The occupation of 3π in nitrous oxide from density matrices under an energy cap

Nitrous oxide, NNO, is linear, in the order N–N′–O along z. It has N–N′ = 1.13 Å and N′–O = 1.18 Å. Ĥ is the Coulomb Hamiltonian of 10 electrons (12 more are frozen) in 9 orbitals: 1π⁴ 7σ² 2π⁴ of Hartree–Fock (RHF) in cc-pVDZ, and the 4 virtual combinations closest to the STO-3G space. Its rounded integrals define a finite-basis problem, not the continuum one. Energies are in mEh, with totals counted from E(RHF) = −183.696 Eh. The Fock levels are 1π −761 (53% on N′), 7σ −693 (84% on N), 2π −485 (57% on O), 3π 208, 8σ 501 (44% on N′) and 9σ 1193 (44% on N′). Percentages are uncertified weights of orbitals on atoms and, below, of vectors in excitations i → a of the RHF determinant (only the largest are listed).

ψ is the lowest of 1386 ¹A₁ states (in C₂v), and A is the occupation of 3π, the number of electrons in that shell. Operators are projected on these states. Enclose ⟨A⟩ in ψ by semidefinite programs over the 504 elements of the one- and two-electron density matrices, given the electron number N, the spin S and an upper bound U on the energy. Bounds are rounded outwards. Widths are taken from the printed bounds; other table entries, intermediate steps and diagnostics use unrounded values.

The one-electron matrix of A has the rounded eigenvalues 0 (×7), 1 (×2). Filling the unrounded ones from either end with 5 pairs gives A₋ = 0 ≤ A ≤ A₊ = 4. Every state has ⟨O†O⟩ ≥ 0 for O ~ aa (D), a†a† (Q) and a†a (G), and ⟨O†O + OO†⟩ ≥ 0 for aaa (T1) and a†aa (T2). For O ~ a†a that keep its spin and spatial symmetry, the eigenstate ψ also obeys 9 Brillouin equations ⟨[Ĥ, O]⟩ = 0 (B) and, being the lowest, stability, ⟨[O†, [Ĥ, O]]⟩ ≥ 0 (St). So ⟨A⟩ lies between the extremes of A over all density matrices that pass these tests and have ⟨Ĥ⟩ ≤ U; no gap is needed. With U = −135.66, from full CI, verified dual solutions give these intervals, whose widths are in units of 0.170, the distance from RHF's 0 to the uncertified true 0.170:
conditions | largest block | seconds | energy ≥ | ⟨A⟩ | width
D and occupations ≤ 2 | 18 | 0.15 | −6749 | [A₋, A₊] | 24
DQ | 18 | 0.24 | −1254 | [0.00, 3.64] | 21
DQG | 27 | 0.50 | −155 | [0.07, 0.38] | 1.8
DQG + B | 27 | 0.54 | −155 | [0.07, 0.38] | 1.8
DQG + T1 + T2 | 189 | 17 | −137.3 | [0.135, 0.223] | 0.52
DQG + T1 + T2 + B | 189 | 17 | −137.3 | [0.135, 0.223] | 0.52

B removes under 3% of the DQG width. It cannot raise the energy bound, since the relaxed set is closed under orbital rotations. T1 and T2 take the distance from that bound to U from 19.34 to 1.64, for which a square-root law predicts a width of 0.31×√(1.64/19.34) ≈ 0.090; it is 0.088. Keeping occupations between 0 and 2, DQG + B gives [0.06, 0.43] without D, [0.05, 0.62] without Q and [0.00, 3.59] without G.

On states of this N and S, with the squares O†O sorted by O's spin, the DQG certificates read, with rounded multipliers, A − 0.07 ⪰ 0.00235(U − Ĥ) + squares, whose mean in ψ includes 54% from singlet G, 16% from triplet G and 14% from singlet Q; and 0.38 − A ⪰ 0.00580(U − Ĥ) + squares, whose mean in ψ includes 58% from singlet G, 18% from singlet Q and 11% from triplet G. DQG's extreme one-electron density matrices (uncertified) differ most in:
element | of A | at the minimum | in ψ | at the maximum
3π (one orbital) | 1 | 0.035 | 0.085 | 0.190
2π (one orbital) | 0 | 1.974 | 1.940 | 1.856
1π (one orbital) | 0 | 1.983 | 1.975 | 1.948
7σ–8σ | 0 | 0.038 | 0.052 | 0.070
The minimum has |⟨[Ĥ, O]⟩| = 16 for the rotation of 2π into 3π, and a violated doublet T2 condition, led by a†(8σ) a(8σ) a(1π). The maximum has |⟨[Ĥ, O]⟩| = 17 for the rotation of 2π into 3π, and a violated doublet T2 condition, led by a†(2π) a(2π) a(3π).

Looser caps give these intervals, beside the extremes over genuine states under the same cap:
cap U | all ¹A₁ states (uncertified) | DQG | DQG + B | DQG + B + St
none | – | [A₋, A₊] | [A₋, A₊] | [A₋, 3.59]
0 (RHF) | [0.00, 0.82] | [A₋, 0.92] | [A₋, 0.92] | [A₋, 0.92]
−122.4 (CISD) | [0.07, 0.32] | [0.04, 0.46] | [0.04, 0.45] | [0.04, 0.45]
−135.66 (full CI) | [0.1670, 0.1740] | [0.07, 0.38] | [0.07, 0.38] | [0.07, 0.38]

With no cap, B and St leave 90% of DQG's interval, and B alone 100%.